A ground-state mean from energy bounds: a compass model on an infinite two-leg ladder

Each site has a spin ½ with Pauli matrices X, Y, Z, and a string is a product of these. H is the sum of h over all shifts of the site numbers by multiples of 2. Its ground-state energy is e₀ for each copy of h. Enclose ⟨O⟩ in any ground state that those shifts leave unchanged, for
  (a) h = −X₁X₂ − Z₁Z₃ − Z₂Z₄
    O = X₁X₂
  (b) h = −Z₁Z₂ + X₁X₃ + X₂X₄
    O = Z₁Z₂
  (c) h = −Z₁Z₂ − 4X₁X₃ − 4X₂X₄
    O = Z₁Z₂

Bounds are rounded outwards (lower ones down, upper ones up). Percentages come from the rounded numbers as printed.

(a) For an upper bound, take the state (unnormalized, with Z = 1 on ↑), repeated every two sites:
  7|↑↑⟩ + |↓↓⟩ on sites 1 and 2, with ⟨Z₁⟩ = ⟨Z₂⟩ = 24/25, ⟨X₁X₂⟩ = 7/25
A term's mean is the product of its parts' means in the blocks. This gives ⟨h⟩ = −7/25 − (24/25)·(24/25) − (24/25)·(24/25) = −2.1232.

From here on, consider only states that H's shifts leave unchanged, so that a string and its shifts have the same mean. If K = h + λO has ⟨K⟩ ≥ L in every such state, then in a ground state λ⟨O⟩ is at least L minus the trial energy.

For λ = 1, K = −Z₁Z₃ − Z₂Z₄. On any set of mutually anticommuting strings P, Σ⟨P⟩² ≤ 1, because the operator Σ⟨P⟩P has the mean Σ⟨P⟩² and squares to that same number. These inequalities can be added with weights. The weighted sets
  1 × {Z₁Z₃}
  1 × {Z₂Z₄}
add up to ⟨Z₁Z₃⟩² + ⟨Z₂Z₄⟩² ≤ 2. By Cauchy–Schwarz, with each squared coupling divided by its coefficient in that sum,
  ⟨K⟩² ≤ 2·(1 + 1) = 4,
so ⟨O⟩ ≥ (−√4 + 2.1232) ≥ 0.123.

For λ = −1, K = −2X₁X₂ − Z₁Z₃ − Z₂Z₄. The weighted sets
  1 × {X₁X₂, Z₁Z₃}
  1 × {X₁X₂, Z₂Z₄}
add up to 2⟨X₁X₂⟩² + ⟨Z₁Z₃⟩² + ⟨Z₂Z₄⟩² ≤ 2. By Cauchy–Schwarz,
  ⟨K⟩² ≤ 2·(4/2 + 1 + 1) = 8,
so ⟨O⟩ ≤ (√8 − 2.1232) ≤ 0.706.

Hence 0.123 ≤ ⟨O⟩ ≤ 0.706, which is 29% of [−1, 1]. Numerically (uncertified, on a ring of 12 sites) ⟨O⟩ ≈ 0.265.

(b) For an upper bound, start from the uniform mixture with X₁X₃ = X₂X₄ = X₃X₅ = X₄X₆ = −1, repeated every four sites. With c = cos θ and s = sin θ, U = exp(iθG/2) has U†PU = cP + i·sPG if P anticommutes with G. Apply U, with all its repeats, in turn for
  G = Y₁Z₂X₃, c₁ = 40/41, s₁ = −9/41
  G = Y₃Z₄X₅, c₂ = 40/41, s₂ = −9/41
Only products of the fixed strings have nonzero means in the starting state, so ⟨Z₁Z₂⟩ = −s₁c₂ = 360/1681, ⟨X₁X₃⟩ = ⟨X₂X₄⟩ = ⟨X₃X₅⟩ = ⟨X₄X₆⟩ = −c₁c₂ = −1600/1681, ⟨Z₃Z₄⟩ = −c₁s₂ = 360/1681. The terms of h and of its shift by 2 give e₀ ≤ [−360/1681 − 1600/1681 − 1600/1681 − 360/1681 − 1600/1681 − 1600/1681]/2 = −3560/1681 ≤ −2.1177.

For λ = 1, K = X₁X₃ + X₂X₄. The weighted sets
  1 × {X₁X₃}
  1 × {X₂X₄}
add up to ⟨X₁X₃⟩² + ⟨X₂X₄⟩² ≤ 2. By Cauchy–Schwarz,
  ⟨K⟩² ≤ 2·(1 + 1) = 4,
so ⟨O⟩ ≥ (−√4 + 2.1177) ≥ 0.117.

For λ = −1, K = −2Z₁Z₂ + X₁X₃ + X₂X₄. The weighted sets
  1 × {Z₁Z₂, X₁X₃}
  1 × {Z₁Z₂, X₂X₄}
add up to 2⟨Z₁Z₂⟩² + ⟨X₁X₃⟩² + ⟨X₂X₄⟩² ≤ 2. By Cauchy–Schwarz,
  ⟨K⟩² ≤ 2·(4/2 + 1 + 1) = 8,
so ⟨O⟩ ≤ (√8 − 2.1177) ≤ 0.711.

Hence 0.117 ≤ ⟨O⟩ ≤ 0.711, which is 30% of [−1, 1]. Numerically ⟨O⟩ ≈ 0.265.

(c) For an upper bound, take the uniform mixture with X₁X₃ = X₂X₄ = 1, repeated every two sites. Only products of the fixed strings have nonzero means, so ⟨Z₁Z₂⟩ = 0. This gives ⟨h⟩ = −4 − 4 = −8.

For λ = 1, K = −4X₁X₃ − 4X₂X₄. The weighted sets
  1 × {X₁X₃}
  1 × {X₂X₄}
add up to ⟨X₁X₃⟩² + ⟨X₂X₄⟩² ≤ 2. By Cauchy–Schwarz,
  ⟨K⟩² ≤ 2·(16 + 16) = 64,
so ⟨O⟩ ≥ (−√64 + 8) ≥ 0.000.

For λ = −1, K = −2Z₁Z₂ − 4X₁X₃ − 4X₂X₄. The weighted sets
  1 × {Z₁Z₂, X₁X₃}
  1 × {Z₁Z₂, X₂X₄}
add up to 2⟨Z₁Z₂⟩² + ⟨X₁X₃⟩² + ⟨X₂X₄⟩² ≤ 2. By Cauchy–Schwarz,
  ⟨K⟩² ≤ 2·(4/2 + 16 + 16) = 68,
so ⟨O⟩ ≤ (√68 − 8) ≤ 0.247.

Hence 0.000 ≤ ⟨O⟩ ≤ 0.247, which is 12% of [−1, 1]. Numerically ⟨O⟩ ≈ 0.063.